A wire network of eight cells at flux 1/4 per square

· · 1 · ·
· 2 1 1 1
· 3 4 5 ·
6 7 4 5 ·
· · 8 · ·

Equal digits mark the unit squares of one cell, and thin wires follow the cells' outlines. With f = 1/4 flux quanta per square, bound the lowest eigenvalue λ of (−i d/ds − a)², where a is the vector potential along a wire and junctions are Kirchhoff. In a superconductor, λ sets the Little–Parks shift of Tc.

Bounds are rounded outwards (lower ones down, upper ones up). Percentages come from the printed bounds.

From the picture's lower left corner, the junctions are at A(2, 4), B(1, 3), C(2, 3), D(3, 3), E(4, 3), F(1, 2), G(2, 2), H(1, 1), I(2, 1), J(3, 1). A ring of length P whose flux is δ from an integer costs at least (2πδ/P)². Share out each wire's kinetic energy among rings:

cells enclosed | wires | P | flux | level | share | share×level ≥
2 | AB AC BC | 4 | 1/4 | π²/64 | 1/2 | 0.0771
5 | DE DJ EJ | 6 | 1/2 | π²/36 | 1/2 | 0.1370
8 | IJ IJ′ | 4 | 1/4 | π²/64 | 1/2 | 0.0771
1, 5 | AC AE CD DJ EJ | 14 | 3/2 | π²/196 | 1/2 | 0.0251
3, 7 | BC BF CG FH GI HI | 6 | 1/2 | π²/36 | 1/2 | 0.1370
6, 7 | FG FH′ GI HI | 6 | 1/2 | π²/36 | 1/2 | 0.1370
1, 2, 3 | AB AE BF CD CG DE FG | 14 | 3/2 | π²/196 | 1/2 | 0.0251

No wire's shares may exceed 1 in all, and each wire collects share×level from every ring through it. The phase θ is for later.

wire | cells beside it | ℓ | θ = 2πf∫x dy | share used | cost per probability
AB | 2 | 2 | −π/2 | 1 | 0.0771 + 0.0251 = 0.1022
AC | 1, 2 | 1 | −π | 1 | 0.0771 + 0.0251 = 0.1022
AE | 1 | 7 | −3π | 1 | 0.0251 + 0.0251 = 0.0502
BC | 2, 3 | 1 | 0 | 1 | 0.0771 + 0.1370 = 0.2141
BF | 3 | 1 | −π/2 | 1 | 0.1370 + 0.0251 = 0.1621
CD | 1, 4 | 1 | 0 | 1 | 0.0251 + 0.0251 = 0.0502
CG | 3, 4 | 1 | −π | 1 | 0.1370 + 0.0251 = 0.1621
DE | 1, 5 | 1 | 0 | 1 | 0.1370 + 0.0251 = 0.1621
DJ | 4, 5 | 2 | −3π | 1 | 0.1370 + 0.0251 = 0.1621
EJ | 5 | 3 | −4π | 1 | 0.1370 + 0.0251 = 0.1621
FG | 3, 7 | 1 | 0 | 1 | 0.1370 + 0.0251 = 0.1621
FH | 6, 7 | 1 | −π/2 | 1/2 | 0.1370
FH′ | 6 | 3 | 0 | 1/2 | 0.1370
GI | 4, 7 | 1 | −π | 1 | 0.1370 + 0.1370 = 0.2740
HI | 7 | 1 | 0 | 1 | 0.1370 + 0.1370 = 0.2740
IJ | 4, 8 | 1 | 0 | 1/2 | 0.0771
IJ′ | 8 | 3 | π/2 | 1/2 | 0.0771

The cheapest wire bounds the whole, so λ ≥ 0.0502, set by AE and CD. From above, London's trial state has constant modulus. If its phase winds (1, 0, 0, 1, 0, 0, 0, 0) times around the cells, its loop currents 2πj obey Kirchhoff's equations, with lengths as resistances and winding − flux as the source:

10j₁ − j₂ − j₄ − j₅ = 1 − 1
−j₁ + 4j₂ − j₃ = −1/4
−j₂ + 4j₃ − j₄ − j₇ = −1/4
−j₁ − j₃ + 6j₄ − 2j₅ − j₇ − j₈ = 1 − 1/2
−j₁ − 2j₄ + 6j₅ = −1/2
4j₆ − j₇ = −1/4
−j₃ − j₄ − j₆ + 4j₇ = −1/4
−j₄ + 4j₈ = −1/4

Thus j ≈ (−0.0176, −0.0952, −0.1134, 0.0043, −0.0848, −0.0906, −0.1124, −0.0614), and Σj×(right side) ≈ 0.1628. Times 4π², over the total length 31, this gives λ ≤ 0.2074. The windings (1, 0, 0, 1, 1, 0, 0, 0) give the next-lowest value, 0.2467.

Solving on each wire gives an exact count. The levels below k² number Σ⌊kℓ/π⌋ plus the negative pivots of the Hermitian matrix with diagonal Σ cot kℓ and off-diagonals −Σexp(iθ)/sin kℓ.

Here every kℓ is below π, so only the pivots count.

k | pivots, A to J | count
0.3086 | 3.88, 6.91, 7.87, 6.31, 0.381, 6.30, 1.64, 3.09, 3.51, 0.361 | 0
0.3087 | 3.87, 6.91, 7.87, 6.30, 0.377, 6.28, 1.56, 2.94, 3.10, −0.561 | 1

The count gives 0.095233 ≤ λ ≤ 0.095296. The rings reach 53% of that upper bound, and London's exceeds it by 118%.

The three methods at this and other fields:

flux f | rings' bound, best shares | λ | London's bound | windings
1/20 | 0.0195 | 0.0306 to 0.0307 | 0.0313 | (0, 0, 0, 0, 0, 0, 0, 0)
1/10 | 0.0400 | 0.0834 to 0.0835 | 0.0983 | (1, 0, 0, 0, 0, 0, 0, 0)
1/5 | 0.0300 | 0.0904 to 0.0905 | 0.149 | (1, 0, 0, 1, 0, 0, 0, 0)
1/4 | 0.0503 | 0.095233 to 0.095296 | 0.208 | (1, 0, 0, 1, 0, 0, 0, 0)
3/10 | 0.0583 | 0.105 to 0.106 | 0.265 | (1, 0, 0, 1, 1, 0, 0, 0)
2/5 | 0.0441 | 0.108 to 0.109 | 0.322 | (2, 0, 0, 1, 1, 0, 1, 0)
1/2 | 0.0504 | 0.0856 to 0.0857 | 0.320 | (2, 0, 1, 1, 1, 1, 0, 1)